The best shape of cluster for the Hubbard model on the dice lattice at n = 5/9

Spin-½ electrons move on an infinite two-dimensional lattice with sites A, B and C in each cell. Each cell's bonds, with the far end's cell offset in brackets, are A–B, B–A(1,0), C–A(1,0), B–A(0,1), C–A(0,1), C–A(1,1). Coordination numbers are 6 for A, and 3 for B and C.

  H = −Σ_bonds t T_ij + Σ_sites U d_i,

with T_ij = Σ_σ (c†_iσ c_jσ + h.c.), n_i = n_i↑ + n_i↓ and d_i = n_i↑ n_i↓. Here t = 1 and U = 10. There are n = 5/9 electrons per site, or 5/3 per cell, and e is the ground-state energy per site.

Which of these clusters of seven sites gives the highest lower bound on e? Sites are named by position, so B10 is site B of cell (1,0).
  (a) A00 B00 A01 B01 C01 A10 A11
  (b) B01 C01 A02 C10 B11 A12 A21
  (c) C00 B01 C01 B10 C10 A11 B11
  (d) B00 C00 A01 B01 C01 A02 A10
  (e) B00 C00 A01 C01 A10 C10 A11
  (f) B00 C00 A01 B01 C01 B10 A11
  (g) B00 C00 A01 B01 C01 A02 A11
  (h) B01 C01 A02 C10 A11 B11 A12
  (i) B00 C00 A01 B01 A10 B10 A11

Bounds are rounded outwards (lower ones down, upper ones up). Gaps come from the printed numbers.

Averaging a ground state over the lattice's symmetries keeps its energy and gives equivalent terms equal means. The equivalent sites are B ~ C. So if a cluster operator h has the same total coefficient, for each type of term, as one cell of H − μ Σ n_i, then 3e − (5/3)μ = ⟨h⟩, which is at least the lowest level λ of h over all sectors of particle number and Sᶻ. Each bound has its own best μ, and a cluster's means refer to a mixture of the lowest states of h with the right density. A cell has six bonds, so with the sites numbered as listed, equal weights are:
cluster | bonds | shape | weight of a bond | of a site (A, B)
(a) | 12 23 26 34 47 57 | tree | 1 | 1/4, 2/3
(b) | 13 23 26 47 56 57 | path | 1 | 1/3, 1/2
(c) | 16 26 36 46 56 67 | star | 1 | 1, 1/3
(d) | 13 17 23 27 34 46 56 | 4-ring, three dangling sites | 6/7 | 1/3, 1/2
(e) | 13 15 23 25 27 47 67 | 4-ring, three dangling sites | 6/7 | 1/3, 1/2
(f) | 13 23 27 34 47 57 67 | 4-ring, three dangling sites | 6/7 | 1/2, 2/5
(g) | 13 23 27 34 46 47 56 57 | two 4-rings, one dangling site | 3/4 | 1/3, 1/2
(h) | 13 15 23 25 27 45 56 67 | two 4-rings, one dangling site | 3/4 | 1/3, 1/2
(i) | 13 15 23 25 27 34 47 56 67 | three 4-rings | 2/3 | 1/3, 1/2

Upper bounds come from trial states. Uncorrelated sites, filled at random so as to minimize just the on-site terms, have energy 0. A Hartree–Fock state (local spins up to 0.29, a net spin of 0.04 per site) gives e ≤ −0.7970. Separate strips holding 5/6 of the bonds, in matrix-product states of bond dimension 120, give e ≤ −0.9054. A gap is the distance from a lower bound to −0.9054, relative to the energy 0.9054 gained over the uncorrelated sites.

Each bound is at its best μ. N lists the particle numbers in one optimal mixture, with uncertified probabilities.
cluster | equal weights | optimized weights | gap | N | seconds
(a) | −1.6905 | −1.5568 | 72% | 3 (0.074), 4 (0.912), 5 (0.014) | 2
(b) | −1.7040 | −1.6307 | 80% | 3 (0.02), 4 (0.98) | 0.8
(c) | −1.1869 | −1.1869 | 31% | 2 (0.16), 4 (0.84) | 0.5
(d) | −1.6138 | −1.5046 | 66% | 3 (0.061), 4 (0.925), 5 (0.011), others (0.003) | 1
(e) | −1.6116 | −1.4709 | 62% | 3 (0.10), 4 (0.90) | 2
(f) | −1.4684 | −1.4213 | 57% | 3 (0.16), 4 (0.84) | 1
(g) | −1.4414 | −1.3512 | 49% | 3 (0.07), 4 (0.93) | 2
(h) | −1.3841 | −1.3213 | 46% | 3 (0.04), 4 (0.96) | 2
(i) | −1.3195 | −1.3075 | 44% | 3 (0.05), 4 (0.95) | 0.8

Cluster (c) is best either way. More bonds do not settle it: (i) has 9, against 6 in (c). Reweighting helps (e) most, by 0.1407.

The weights of (b), at μ = −1.07, round to
  h = −0.58(T_13 + T_47)/2 − 2.17(T_23 + T_57)/2 − 3.25(T_26 + T_56)/2 + 4.37(d_3 + d_7)/2 + 5.63 d_6 + 1.5(d_1 + d_4)/2 + 18.5(d_2 + d_5)/2 + 0.57(n_3 + n_7)/2 + 0.5 n_6 + 0.34(n_1 + n_4)/2 + 1.8(n_2 + n_5)/2.
With 0, 1, 2, … electrons the lowest levels are about 0.00, −1.88, −2.88, −3.108, −3.109, −2.88, −2.34, −1.39, −0.35, 1.35, 3.97, 7.71, 14.59, 25.12, 36.42. The proved minimum gives e ≥ [−3.1087 − 1.07 × 5/3]/3 ≥ −1.6307.

The weights of (i), at μ = −0.6, round to
  h = −3.28(T_13 + T_15 + T_34 + T_47 + T_56 + T_67)/6 − 2.72(T_23 + T_25 + T_27)/3 + 10(d_3 + d_5 + d_7)/3 + 8.85(d_1 + d_4 + d_6)/3 + 11.15 d_2 + 0.6(n_3 + n_5 + n_7)/3 + 1.02(n_1 + n_4 + n_6)/3 + 0.18 n_2.
The levels are about 0.00, −1.70, −2.87, −2.921, −2.922, −2.44, −1.66, −0.46, 2.47, 5.58, 8.98, 12.84, 16.70, 21.96, 33.60. The proved minimum gives e ≥ [−2.9225 − 0.6 × 5/3]/3 = −1.3075.

For (c) the weights, at μ = 0.4, round to
  h = −6(T_16 + T_26 + T_36 + T_46 + T_56 + T_67)/6 + 10 d_6 + 20(d_1 + d_2 + d_3 + d_4 + d_5 + d_7)/6 − 0.4 n_6 − 0.8(n_1 + n_2 + n_3 + n_4 + n_5 + n_7)/6.
The levels are about 0.00, −2.72, −4.227, −4.219, −4.227, −4.198, −4.193, −3.49, −0.57, 2.51, 5.59, 8.68, 11.77, 17.17, 27.60. The proved minimum gives e ≥ [−4.2273 + 0.4 × 5/3]/3 ≥ −1.1869.

The gap 0.2815 of (c) splits among the terms of H by the difference of their uncertified means:
term | coefficient per site | mean in the bound | in the best trial state | part of the gap
T_ij | −2 | 0.68003 | 0.50789 | 0.3443
d_i on A | 10/3 | 0.03696 | 0.02186 | −0.0503
d_i on B and C | 20/3 | 0.00751 | 0.00562 | −0.0126
These approximate parts add up to 0.2814.

Two shapes can share H, each adding its own λ. Pairing (c) with (a), (b), (d), (e), (f), (g), (h) or (i) gains nothing at this precision.

Result: −1.1869 ≤ e ≤ −0.9054, a gap of 31%. The lower bound comes from cluster (c), as worked above. The best mean-field energy found, −0.7970, is too high by 0.1084 to 0.3899.

With U set to zero, the optimized bounds become (a) −1.9521, (b) −2.0798, (c) −1.6330, (d) −1.9245, (e) −1.8529, (f) −1.8655, (g) −1.7045, (h) −1.6747 and (i) −1.6285, so now (i) is best.